Casimir inequalities for the spin-(½, ½, 2) Heisenberg triangular tube

Each cell n ∈ ℤ has spins aₙ, bₙ and cₙ of lengths ½, ½ and 2 (ħ = 1), and

H = Σₙ [4 (aₙ·aₙ₊₁ + bₙ·bₙ₊₁ + cₙ·cₙ₊₁) + aₙ·bₙ + bₙ·cₙ + aₙ·cₙ].

Bound the ground-state energy per cell, e, in exact rationals by adding angular momenta.

Bounds and percentage ranges are rounded outwards (lower ends down, upper ends up), but a fraction's decimal after ≈ is rounded to the nearest. The gap and percentages come from the printed bounds.

Averaged over n, let x = ⟨aₙ·aₙ₊₁ + bₙ·bₙ₊₁⟩/2, y = ⟨cₙ·cₙ₊₁⟩, z = ⟨aₙ·bₙ⟩ and u = ⟨aₙ·cₙ + bₙ·cₙ⟩/2, so that e = 8x + 4y + z + 2u. A block here is two groups of spins, with one coupling inside each and one between them. The pairs in a group of total length A add up to [A(A + 1) − Σs(s + 1)]/2, and groups of lengths A ≥ B have a scalar product in [−B(A + 1), AB]. A block's lowest level, averaged over its images under the lattice's symmetries, is a linear inequality on the means, and a linear program combines these.

Single bonds give x ≥ −3/4, y ≥ −6, z ≥ −3/4 and u ≥ −3/2, so e ≥ −6 − 24 − 3/4 − 3 = −135/4 = −33.75.

Blocks of three spins:
- a₂·(a₁ + a₃) ≥ −½×(1 + 1), so x ≥ −1/2 (the last optimum had −3/4).
- a₁·(c₁ + a₂) ≥ −½×(5/2 + 1), so x + u ≥ −7/4 (was −9/4).
- c₂·(c₁ + c₃) ≥ −2×(4 + 1), so y ≥ −5 (was −6).
- With a₁ + b₁ of length 0 or 1, c₁·(a₁ + b₁) + 3 a₁·b₁ is at least 0 − 9/4 = −9/4 or −3 + 3/4 = −9/4, so 3z + 2u ≥ −9/4 (was −21/4).
Then e = (20/3)x + (4/3)(x + u) + 4y + (1/3)(3z + 2u) ≥ −10/3 − 7/3 − 20 − 3/4 = −317/12 ≈ −26.4167. An optimal point is x = −1/2, y = −5, z = 1/12, u = −5/4.

Blocks of four spins:
- a₂·(a₁ + c₂ + a₃) ≥ −½×(3 + 1), so 2x + u ≥ −2 (was −9/4).
Then e = (16/3)x + (4/3)(2x + u) + 4y + (1/3)(3z + 2u) ≥ −8/3 − 8/3 − 20 − 3/4 = −313/12 ≈ −26.0833. An optimal point is x = −1/2, y = −5, z = −1/12, u = −1. Such blocks of five or six gain nothing in x, y, z and u alone.

Bring in the uncoupled p = ⟨aₙ·cₙ₊₁ + bₙ·cₙ₊₁ + cₙ·aₙ₊₁ + cₙ·bₙ₊₁⟩/4 and q = ⟨cₙ·cₙ₊₂⟩, which must cancel in the end:
- With c₁ + a₂ + b₂ + c₃ of length 0, 1, 2, 3, 4 or 5, 5 c₂·(c₁ + a₂ + b₂ + c₃) + 2 (c₁·a₂ + c₁·b₂ + c₁·c₃ + a₂·b₂ + a₂·c₃ + b₂·c₃) is at least −27/2, −53/2, −75/2, −83/2, −87/2 or −87/2, so 5y + z + 5u + 4p + q ≥ −87/4.
- With a₂ + b₂ of length 0 or 1, −c₁·(a₂ + b₂) + 2 a₂·b₂ is at least 0 − 3/2 = −3/2 or −2 + 1/2 = −3/2, so z − p ≥ −3/4.
- c₁·c₃ ≤ 2×2, so q ≤ 4.
Then e = 6x + (2x + u) + 3y + (1/5)(5y + z + 5u + 4p + q) + (4/5)(z − p) − (1/5)q ≥ −3 − 2 − 15 − 87/20 − 3/5 − 4/5 = −103/4 = −25.75. An optimal point is x = −1/2, y = −5, z = 1/4, u = −1, p = 1, q = 4.

All two-group blocks of up to six among seven consecutive spins (ordered a₁, b₁, c₁, a₂, …), with 10 unknowns, stay at −103/4. The uncoupled p and q were picked with hindsight, by trying subsets of the means in this program's certificate.

From above, take products of blocks in which two groups at full length are coupled to their least total spin. The projection theorem gives the moments, and a bond between blocks has their product. Periods of 1, 2 and 3 cells were searched.
- Single spins, repeated every two cells: point a₁, b₁, c₂ up and c₁, a₂, b₂ down. Then x = −1/4, y = −4, z = 1/4 and u = −1, so e ≤ −79/4 = −19.75.
- Pairs: nothing lower was found.
- Up to four spins: nothing lower was found.

Numerically, weighted clusters of 9 spins certify e ≥ −24.939 (0.4 s for the best cluster tried), and a matrix-product state of bond dimension 32 certifies e ≤ −23.627 (2 s). The gap between the rational bounds −103/4 and −79/4 is 6.00, about 25% of |e| ≈ 23.627. By the numerical bounds, the rational lower bound's own error is 13 to 36% of that gap.

The matrix-product state has x = −0.413, y = −4.706, z = 0.134, u = −0.817, p = 0.740 and q = 3.529 (uncertified). Its excess over −103/4, which includes its own error, is the sum of each inequality's slack times its multiplier:

inequality | slack | multiplier | product
x ≥ −1/2 | 0.087 | 6 | 0.522
2x + u ≥ −2 | 0.357 | 1 | 0.357
y ≥ −5 | 0.294 | 3 | 0.882
5y + z + 5u + 4p + q ≥ −87/4 | 0.758 | 1/5 | 0.152
z − p ≥ −3/4 | 0.144 | 4/5 | 0.115
q ≤ 4 | 0.471 | 1/5 | 0.094

These products, from the rounded means, add up to 2.122.

With coupling J on the z and u bonds, e = 8x + 4y + Jz + 2Ju. Keep to coupled pairs. Other blocks then matter too:
- c₂·(c₁ + a₂ + b₂ + c₃) ≥ −2×(5 + 1), so y + u ≥ −6.
- c₂·(c₁ + a₂ + c₃) ≥ −2×(9/2 + 1), so 2y + u ≥ −11.

J | optimal x, y, z, u | e ≥
0 to 6 | −1/2, −5, −1/12, −1 | −24 − (25/12)J
6 to 16 | −1/4, −9/2, 1/4, −3/2 | −20 − (11/4)J